Handy–Bessis bounds for the well x⁶ − 0.1x³ + 2x

A particle on the whole line has H = ½p² + V, with V = x⁶ − 0.1x³ + 2x and ħ = m = 1. Bound the lowest level, E₀.

Bounds, including derived ones, are rounded outwards (lower ones down, upper ones up). Widths come from the printed numbers.

The lowest state has no node, so μₜ = ∫xᵗψ dx are the moments of a positive measure. For a test function h, (H − E)h = R with
  R = −0.5h″ + (x⁶ − 0.1x³ + 2x − E)h.
At E = E₀, ∫Rψ dx = 0. Taking h = xᵗ gives
  μₜ₊₆ − 0.1μₜ₊₃ + 2μₜ₊₁ − Eμₜ − 0.5t(t − 1)μₜ₋₂ = 0
With μ₀ = 1, in terms of E, μ₁, μ₂, μ₃, μ₄ and μ₅,
  μ₆ = E − 2μ₁ + 0.1μ₃
  μ₇ = Eμ₁ − 2μ₂ + 0.1μ₄
  μ₈ = 1 + Eμ₂ − 2μ₃ + 0.1μ₅
  μ₉ = 0.1E + 2.8μ₁ + 0.01μ₃ + Eμ₃ − 2μ₄

Their Hankel matrix must be positive. For instance,
  μ₄μ₆ − μ₅² = Eμ₄ − 2μ₁μ₄ + 0.1μ₃μ₄ − μ₅² ≥ 0
  μ₆μ₈ − μ₇² = E − 2μ₁ + E²μ₂ + 0.1μ₃ − 2Eμ₃ + 0.1Eμ₅ − E²μ₁² + 2Eμ₁μ₂ + 4μ₁μ₃ − 0.2Eμ₁μ₄ − 0.2μ₁μ₅ − 4μ₂² + 0.1Eμ₂μ₃ + 0.4μ₂μ₄ − 0.2μ₃² + 0.01μ₃μ₅ − 0.01μ₄² ≥ 0
Where that fails, some h has R > 0, which the integral above forbids at E₀. At E = −0.6,
  h = x⁴ + 2x³ − 2x² − 2x + 4.4
  h″ = 12x² + 12x − 4
  R = x¹⁰ + 2x⁹ − 2x⁸ − 2.1x⁷ + 4.2x⁶ + 2.2x⁵ + 4.8x⁴ − 3.24x³ − 11.2x² + 1.6x + 4.64
R is positive, with minimum 0.13 at x ≈ −0.820. As h > 0 too, the local energy E + R/h exceeds E, and E₀ > −0.6 (Barta).
At E = 1.2,
  h = x⁶ + 2x⁵ − 7x⁴ − 10x³ + 23x² + 13x − 25
  h″ = 30x⁴ + 40x³ − 84x² − 60x + 46
  R = x¹² + 2x¹¹ − 7x¹⁰ − 10.1x⁹ + 22.8x⁸ + 15.7x⁷ − 21.2x⁶ − 18.7x⁵ − 27.9x⁴ + 40.5x³ + 40.4x² − 35.6x + 7
R is positive, with minimum 0.68 at x ≈ 0.340. Here h changes sign at x ≈ −1.43 and 1.21. Kept only where h < 0, so that hR < 0, the test function is a trial state of energy below E, so E₀ < 1.2.
The table has the best bounds found as more moments are used, each with an exactly checked h. Diagonalization guides the search for E. The interval's width is relative to the first excitation energy, E₁ − E₀ ≈ 2.38.

moments up to | matrix size | E₀ | width | seconds
x⁶ | 4 | ≥ −1.3 | — | 0.02
x⁸ | 5 | ≥ −1.3 | — | 0.03
x¹⁰ | 6 | ≥ −0.6 | — | 0.04
x¹² | 7 | [−0.02, 1.0] | 0.43 | 0.04
x¹⁴ | 8 | [−0.01, 0.32] | 0.14 | 0.05
x¹⁶ | 9 | [0.15, 0.30] | 0.063 | 0.06
x²⁰ | 11 | [0.203, 0.229] | 0.011 | 0.09
x²⁴ | 13 | [0.2203, 0.2243] | 0.0017 | 0.1
x²⁸ | 15 | [0.22113, 0.22168] | 2.3×10⁻⁴ | 0.2
x³² | 17 | [0.22136, 0.221445] | 3.6×10⁻⁵ | 0.2
x⁴⁰ | 21 | [0.2214202, 0.2214218] | 6.7×10⁻⁷ | 0.5

Any positive factor may multiply both the measure and the test function, which changes the recursion. With moments up to x¹⁶, and factors scaled to the diagonalized state's size:

factor | E₀ | width
exp(−0.3x²) | [0.14, 0.253] | 0.047
exp(−0.7x²) | [0.176, 0.248] | 0.030
exp(−2x²) | [0.184, 0.233] | 0.021
exp(−0.16x⁴) | [0.210, 0.228] | 0.0076
exp(−0.4x⁴) | ≤ 0.30 | —
exp(−x⁴) | ≤ 0.29 | —

With the factor exp(−0.16x⁴),
  R = −0.5h″ + 0.64x³h′ + (0.7952x⁶ − 0.1x³ + 0.96x² + 2x − E)h
  0.7952μₜ₊₆ − 0.1μₜ₊₃ + 0.32(2t + 3)μₜ₊₂ + 2μₜ₊₁ − Eμₜ − 0.5t(t − 1)μₜ₋₂ = 0
At E = 0.2,
  h = x⁸ + 10x⁷ + 20x⁶ − 80x⁵ − 64x⁴ + 304x³ − 90x² − 430x + 421
  h′ = 8x⁷ + 70x⁶ + 120x⁵ − 400x⁴ − 256x³ + 912x² − 180x − 430
  h″ = 56x⁶ + 420x⁵ + 600x⁴ − 1600x³ − 768x² + 1824x − 180
  R = 0.7952x¹⁴ + 7.952x¹³ + 15.904x¹² − 63.716x¹¹ − 45.8128x¹⁰ + 296.1408x⁹ + 52.232x⁸ − 630.336x⁷ − 112.9008x⁶ + 562.52x⁵ + 162.2x⁴ − 170.9x³ − 53.84x² + 16x + 5.8
R is positive, with minimum 0.50 at x ≈ 0.466. Also h > 0, so E₀ > 0.2.
At E = 0.24,
  h = x⁸ − 2x⁷ − 10x⁶ + 24x⁵ + 25x⁴ − 100x³ + 31x² + 146x − 138
  h′ = 8x⁷ − 14x⁶ − 60x⁵ + 120x⁴ + 100x³ − 300x² + 62x + 146
  h″ = 56x⁶ − 84x⁵ − 300x⁴ + 480x³ + 300x² − 600x + 62
  R = 0.7952x¹⁴ − 1.5904x¹³ − 7.952x¹² + 18.9848x¹¹ + 26.16x¹⁰ − 87.4x⁹ − 29.9888x⁸ + 193.9192x⁷ + 10.6624x⁶ − 204.86x⁵ − 1.16x⁴ + 93.4x³ + 2.08x² − 11.04x + 2.12
R is positive, with minimum 0.34 at x ≈ −0.688. Here h changes sign at x ≈ −2.03 and 1.51, so E₀ < 0.24.

moments up to | E₀ with this factor | width | seconds
x⁶ | ≥ −0.9 | — | 0.02
x⁸ | [−0.8, 2.8] | 1.5 | 0.03
x¹⁰ | [−0.17, 1.2] | 0.58 | 0.04
x¹² | [0.16, 0.42] | 0.11 | 0.05
x¹⁴ | [0.204, 0.234] | 0.013 | 0.05
x¹⁶ | [0.210, 0.228] | 0.0076 | 0.07
x²⁰ | [0.2200, 0.2226] | 0.0011 | 0.09
x²⁴ | [0.221378, 0.221459] | 3.4×10⁻⁵ | 0.1
x²⁸ | [0.221412, 0.2214261] | 5.9×10⁻⁶ | 0.2
x³² | [0.22142062, 0.22142157] | 4.0×10⁻⁷ | 0.2
x⁴⁰ | [0.22142109, 0.22142110] | 4.2×10⁻⁹ | 0.5

E₀ is concave in the coefficient of x³ in V, with slope ⟨x³⟩. The same method gives E₀ ≥ 0.2305726 at −0.13 and E₀ ≥ 0.2121378 at −0.07. The chords to E₀ ≤ 0.22142110 at −0.1 put ⟨x³⟩ in [−0.3095, −0.3050], and diagonalization gives −0.3072.

Perturbation theory about the oscillator 8x², whose lowest state is exp(−2x²), multiplies that state by 1 + h₁ + h₂ + …, with
  h₁ = (−3792x + 7455x² + 64x³ − 300x⁴ − 320x⁶)/7680
Its partial sums, of the terms as rounded, compare with the best bounds on E₀ as follows.

order | energy term | sum | (sum − nearer bound)/(E₁ − E₀)
0 and 1 | 527/512 ≈ 1.0293 | 1.0293 | 0.34
2 | ≈ −0.3298 | 0.6995 | 0.20
3 | ≈ −0.1885 | 0.5110 | 0.12
4 | ≈ −0.1236 | 0.3874 | 0.070
5 | ≈ −0.0821 | 0.3053 | 0.035
6 | ≈ −0.0522 | 0.2531 | 0.013

Let E* be the lowest level for V = x⁶ − 0.1x³ + x. With test functions exp(−0.16x⁴) h,
  R = −0.5h″ + 0.64x³h′ + (0.7952x⁶ − 0.1x³ + 0.96x² + x − E)h
  0.7952μₜ₊₆ − 0.1μₜ₊₃ + 0.32(2t + 3)μₜ₊₂ + μₜ₊₁ − Eμₜ − 0.5t(t − 1)μₜ₋₂ = 0
  μ₆ = (1250E − 1250μ₁ − 1200μ₂ + 125μ₃)/994
  μ₇ = (1250Eμ₁ − 1250μ₂ − 2000μ₃ + 125μ₄)/994
  μ₈ = (1250 + 1250Eμ₂ − 1250μ₃ − 2800μ₄ + 125μ₅)/994
At E = 0.46,
  h = x⁶ − 10x⁵ + 30x⁴ + 80x³ − 150x² − 110x + 283
  h′ = 6x⁵ − 50x⁴ + 120x³ + 240x² − 300x − 110
  h″ = 30x⁴ − 200x³ + 360x² + 480x − 300
  R = 0.7952x¹² − 7.952x¹¹ + 23.856x¹⁰ + 63.516x⁹ − 113.48x⁸ − 131.072x⁷ + 312.1816x⁶ + 280x⁵ − 273.8x⁴ − 291.1x³ + 50.68x² + 93.6x + 19.82
R is positive, with minimum 0.64 at x ≈ −0.390. Also h > 0, so E* > 0.46.
At E = 0.66,
  h = x⁶ + 3x⁵ − 5x⁴ − 13x³ + 20x² + 18.5x − 31
  h′ = 6x⁵ + 15x⁴ − 20x³ − 39x² + 40x + 18.5
  h″ = 30x⁴ + 60x³ − 60x² − 78x + 40
  R = 0.7952x¹² + 2.3856x¹¹ − 3.976x¹⁰ − 10.4376x⁹ + 20.404x⁸ + 28.6912x⁷ − 38.6112x⁶ − 46.42x⁵ + 18.25x⁴ + 31.28x³ + 5.54x² − 4.21x + 0.46
R is positive, with minimum 0.063 at x ≈ 0.158. Here h changes sign at x ≈ −1.74 and 1.30, so E* < 0.66.
Moments up to x⁴⁰ put E* in [0.56518638, 0.56518640], and E* − E₀ in [0.34376528, 0.34376531].